A particle in a wavy disc with the harmonics 1 and 3

A hard wall follows (1.5ρ cos t, ρ sin t), with ρ = 1 + 0.4 cos t − 0.1 cos 3t. Bound the lowest eigenvalue λ of the continuum −∇² inside.

Bounds, including those on the sums u and v, are rounded outwards (lower ones down, upper ones up). Percentages come from the printed bounds.

The area is 1.6275π, so Faber–Krahn gives λ ≥ 3.553. In polar coordinates, these two sums solve −∇²ψ = k²ψ exactly, for k = 1.89 and 1.94:

u = J₀(1.89r) + J₁(1.89r) cos θ + 0.9 J₂(1.89r) cos 2θ − 0.32 J₃(1.89r) cos 3θ + 0.91 J₄(1.89r) cos 4θ − 1.2 J₅(1.89r) cos 5θ
v = J₀(1.94r) + 1.2 J₁(1.94r) cos θ + 0.9 J₂(1.94r) cos 2θ − 0.17 J₃(1.94r) cos 3θ + 0.7 J₄(1.94r) cos 4θ − 0.92 J₅(1.94r) cos 5θ

Along the part of the wall that symmetry doesn't repeat, with each term rounded to four decimals and left out if that gives zero:

t | r, θ | u on the wall | v on the wall
0° | 1.950, 0.0° | −0.3984 + 0.0598 + 0.3878 − 0.1305 + 0.2121 − 0.1176 = 0.0132 | −0.4023 + 0.0237 + 0.3714 − 0.0708 + 0.1737 − 0.0994 = −0.0037
15° | 1.936, 10.1° | −0.3967 + 0.0694 + 0.3675 − 0.1119 + 0.1585 − 0.0727 = 0.0141 | −0.4016 + 0.0360 + 0.3528 − 0.0608 + 0.1299 − 0.0614 = −0.0051
30° | 1.874, 21.1° | −0.3855 + 0.1117 + 0.3026 − 0.0566 + 0.0194 + 0.0266 = 0.0182 | −0.3949 + 0.0902 + 0.2933 − 0.0309 + 0.0159 + 0.0225 = −0.0039
45° | 1.725, 33.7° | −0.3354 + 0.1969 + 0.1663 + 0.0217 − 0.1080 + 0.0714 = 0.0129 | −0.3543 + 0.2008 + 0.1642 + 0.0119 − 0.0894 + 0.0608 = −0.0060
60° | 1.489, 49.1° | −0.1911 + 0.2650 − 0.0615 + 0.0742 − 0.0947 + 0.0163 = 0.0082 | −0.2203 + 0.2979 − 0.0621 + 0.0414 − 0.0790 + 0.0140 = −0.0081
75° | 1.222, 68.1° | 0.0500 + 0.2006 − 0.2701 + 0.0530 + 0.0022 − 0.0155 = 0.0202 | 0.0174 + 0.2355 − 0.2770 + 0.0299 + 0.0018 − 0.0133 = −0.0057
90° | 1.000, 90.0° | 0.2876 − 0.2948 + 0.0252 = 0.0180 | 0.2586 − 0.3053 + 0.0213 = −0.0254
105° | 0.860, 111.9° | 0.4413 − 0.2134 − 0.1709 − 0.0220 + 0.0006 + 0.0030 = 0.0386 | 0.4166 − 0.2576 − 0.1779 − 0.0125 + 0.0005 + 0.0026 = −0.0283
120° | 0.802, 130.9° | 0.5031 − 0.3667 − 0.0303 − 0.0169 − 0.0107 − 0.0009 = 0.0776 | 0.4805 − 0.4439 − 0.0316 − 0.0096 − 0.0091 − 0.0008 = −0.0145
135° | 0.824, 146.3° | 0.4795 − 0.4704 + 0.0853 − 0.0041 − 0.0087 − 0.0025 = 0.0791 | 0.4562 − 0.5689 + 0.0888 − 0.0024 − 0.0074 − 0.0022 = −0.0359
150° | 0.910, 158.9° | 0.3867 − 0.5402 + 0.1913 + 0.0127 + 0.0018 − 0.0011 = 0.0512 | 0.3604 − 0.6503 + 0.1987 + 0.0072 + 0.0015 − 0.0009 = −0.0834
165° | 1.007, 169.9° | 0.2797 − 0.5720 + 0.2793 + 0.0315 + 0.0197 + 0.0043 = 0.0425 | 0.2505 − 0.6843 + 0.2891 + 0.0178 + 0.0166 + 0.0037 = −0.1066
180° | 1.050, 180.0° | 0.2328 − 0.5777 + 0.3144 + 0.0405 + 0.0301 + 0.0081 = 0.0482 | 0.2026 − 0.6889 + 0.3249 + 0.0229 + 0.0254 + 0.0071 = −0.1060

A fine grid with a bound on the second derivative proves u ≥ 0.0070 and v ≤ −0.0034 on the whole wall. As v(0) = 1, a nodal domain of v lies inside, so λ ≤ 1.94² = 3.7636. If u were negative somewhere inside, that nodal domain would have the level 1.89², and so by Faber–Krahn an area of at least 1.618π. For r ≤ 0.15, |Jₘ(x)| ≤ (x/2)ᵐ/m! gives u ≥ J₀(0.2835) − 0.151 > 0. The remaining area 1.605π is too small. So u is positive, and by Barta λ ≥ 1.89² = 3.5721. Linear programs for the coefficients, which must leave a margin for the gaps in the grid, give:

highest order | lower | upper | gap/upper | time
0 | 1.52 | none found | – | 0.2 s
1 | 2.37 | 5.79 | 59% | 0.4 s
2 | 3.51 | 3.83 | 8.4% | 0.5 s
4 | 3.56 | 3.79 | 6.1% | 0.6 s
7 | 3.673 | 3.708 | 0.94% | 1.0 s
11 | 3.678 | 3.702 | 0.65% | 1.5 s
17 | 3.680 | 3.701 | 0.57% | 2.1 s

The best lower bound, 3.680, beats Faber–Krahn by 3.6%.